Casimir inequalities for a spin-½ Heisenberg strip with six sites, one square and one pendant spin per cell

Each cell n ∈ ℤ has spins aₙ, bₙ, cₙ, dₙ, fₙ and gₙ of length ½ (ħ = 1), and

H = Σₙ [aₙ·bₙ + cₙ·dₙ + aₙ·cₙ + bₙ·dₙ + cₙ·fₙ + fₙ·aₙ₊₁ + fₙ·gₙ].

Bound the ground-state energy per cell, e, in exact rationals by adding angular momenta.

Bounds and percentage ranges are rounded outwards (lower ends down, upper ends up). The gap and percentages come from the printed bounds.

Averaged over n, let x = ⟨aₙ·bₙ + cₙ·dₙ⟩/2, y = ⟨aₙ·cₙ⟩, z = ⟨bₙ·dₙ⟩, u = ⟨cₙ·fₙ + fₙ·aₙ₊₁⟩/2 and v = ⟨fₙ·gₙ⟩, so that e = 2x + y + z + 2u + v. A block here is two groups of spins, with one coupling inside each and one between them. The pairs in a group of total length A add up to [A(A + 1) − Σs(s + 1)]/2, and groups of lengths A ≥ B have a scalar product in [−B(A + 1), AB]. A block's lowest level, averaged over its images under the lattice's symmetries, is a linear inequality on the means, and a linear program combines these.

Single bonds give x ≥ −3/4, y ≥ −3/4, z ≥ −3/4, u ≥ −3/4 and v ≥ −3/4, so e ≥ −3/2 − 3/4 − 3/4 − 3/2 − 3/4 = −21/4 = −5.25.

Blocks of three spins:
- a₁·(b₁ + c₁) ≥ −½×(1 + 1), so x + y ≥ −1 (the last optimum had −3/2).
- d₁·(b₁ + c₁) ≥ −½×(1 + 1), so x + z ≥ −1 (was −3/2).
- c₁·(d₁ + f₁) ≥ −½×(1 + 1), so x + u ≥ −1 (was −3/2).
- c₁·(a₁ + f₁) ≥ −½×(1 + 1), so y + u ≥ −1 (was −3/2).
- f₁·(g₁ + a₂) ≥ −½×(1 + 1), so u + v ≥ −1 (was −3/2).
Then e = (1/2)(x + y) + (x + z) + (1/2)(x + u) + (1/2)(y + u) + (u + v) ≥ −1/2 − 1 − 1/2 − 1/2 − 1 = −7/2 = −3.5. An optimal point is x = −1/2, y = −1/2, z = −1/2, u = −1/2, v = −1/2.

Blocks of four spins:
- f₁·(c₁ + g₁ + a₂) ≥ −½×(3/2 + 1), so 2u + v ≥ −5/4 (was −3/2).
Then e = (x + y) + (x + z) + (2u + v) ≥ −1 − 1 − 5/4 = −13/4 = −3.25. An optimal point is x = −1/4, y = −3/4, z = −3/4, u = −1/4, v = −3/4. Such blocks of five or six gain nothing in x, y, z, u and v alone.

All two-group blocks of up to six among seven consecutive spins (ordered a₁, b₁, c₁, d₁, f₁, g₁, a₂, …), with 23 unknowns, stay at −13/4.

From above, take products of blocks in which two groups at full length are coupled to their least total spin. The projection theorem gives the moments, and a bond between blocks has their product. Periods of 1 and 2 cells were searched.
- Single spins, repeated every two cells: point a₁, d₁, f₁, b₂, c₂, g₂ up and b₁, c₁, g₁, a₂, d₂, f₂ down. Then x = −1/4, y = −1/4, z = −1/4, u = −1/4 and v = −1/4, so e ≤ −7/4 = −1.75.
- Pairs, repeated every cell: couple a₁ with b₁ to a singlet, so that ⟨a₁·b₁⟩ = −3/4; likewise c₁ with d₁; likewise f₁ with g₁. Then x = −3/4, y = 0, z = 0, u = 0 and v = −3/4, so e ≤ −9/4 = −2.25.
- Up to five spins, repeated every cell: couple a₁ + d₁ (spin 1) with b₁ + c₁ (spin 1) to a singlet, so that, for example, ⟨a₁·b₁⟩ = −1/2; couple f₁ with g₁ to a singlet, so that ⟨f₁·g₁⟩ = −3/4. Then x = −1/2, y = −1/2, z = −1/2, u = 0 and v = −3/4, so e ≤ −11/4 = −2.75.

Numerically, weighted clusters of 13 spins certify e ≥ −2.9565 (0.3 s for the best cluster tried), and a matrix-product state of bond dimension 32 certifies e ≤ −2.9504 (0.7 s). The gap between the rational bounds −13/4 and −11/4 is 0.500, about 17% of |e| ≈ 2.9504. By the numerical bounds, the rational lower bound's own error is 58 to 60% of that gap.

The matrix-product state has x = −0.467, y = −0.443, z = −0.502, u = −0.213 and v = −0.646 (uncertified). Its excess over −13/4 is the sum of each inequality's slack times its multiplier:

inequality | slack | multiplier | product
x + y ≥ −1 | 0.090 | 1 | 0.090
x + z ≥ −1 | 0.031 | 1 | 0.031
2u + v ≥ −5/4 | 0.178 | 1 | 0.178

These products, from the rounded means, add up to 0.299.

With coupling J on the v bonds, e = 2x + y + z + 2u + Jv. Other blocks then matter too:
- f₁·(c₁ + a₂) ≥ −½×(1 + 1), so u ≥ −1/2.
- c₁·(a₁ + d₁ + f₁) ≥ −½×(3/2 + 1), so x + y + u ≥ −5/4.

J | optimal x, y, z, u, v | e ≥
0 to 1/2 | −1/4, −1/2, −3/4, −1/2, −1/4 | −11/4 − (1/4)J
1/2 to 4 | −1/4, −3/4, −3/4, −1/4, −3/4 | −5/2 − (3/4)J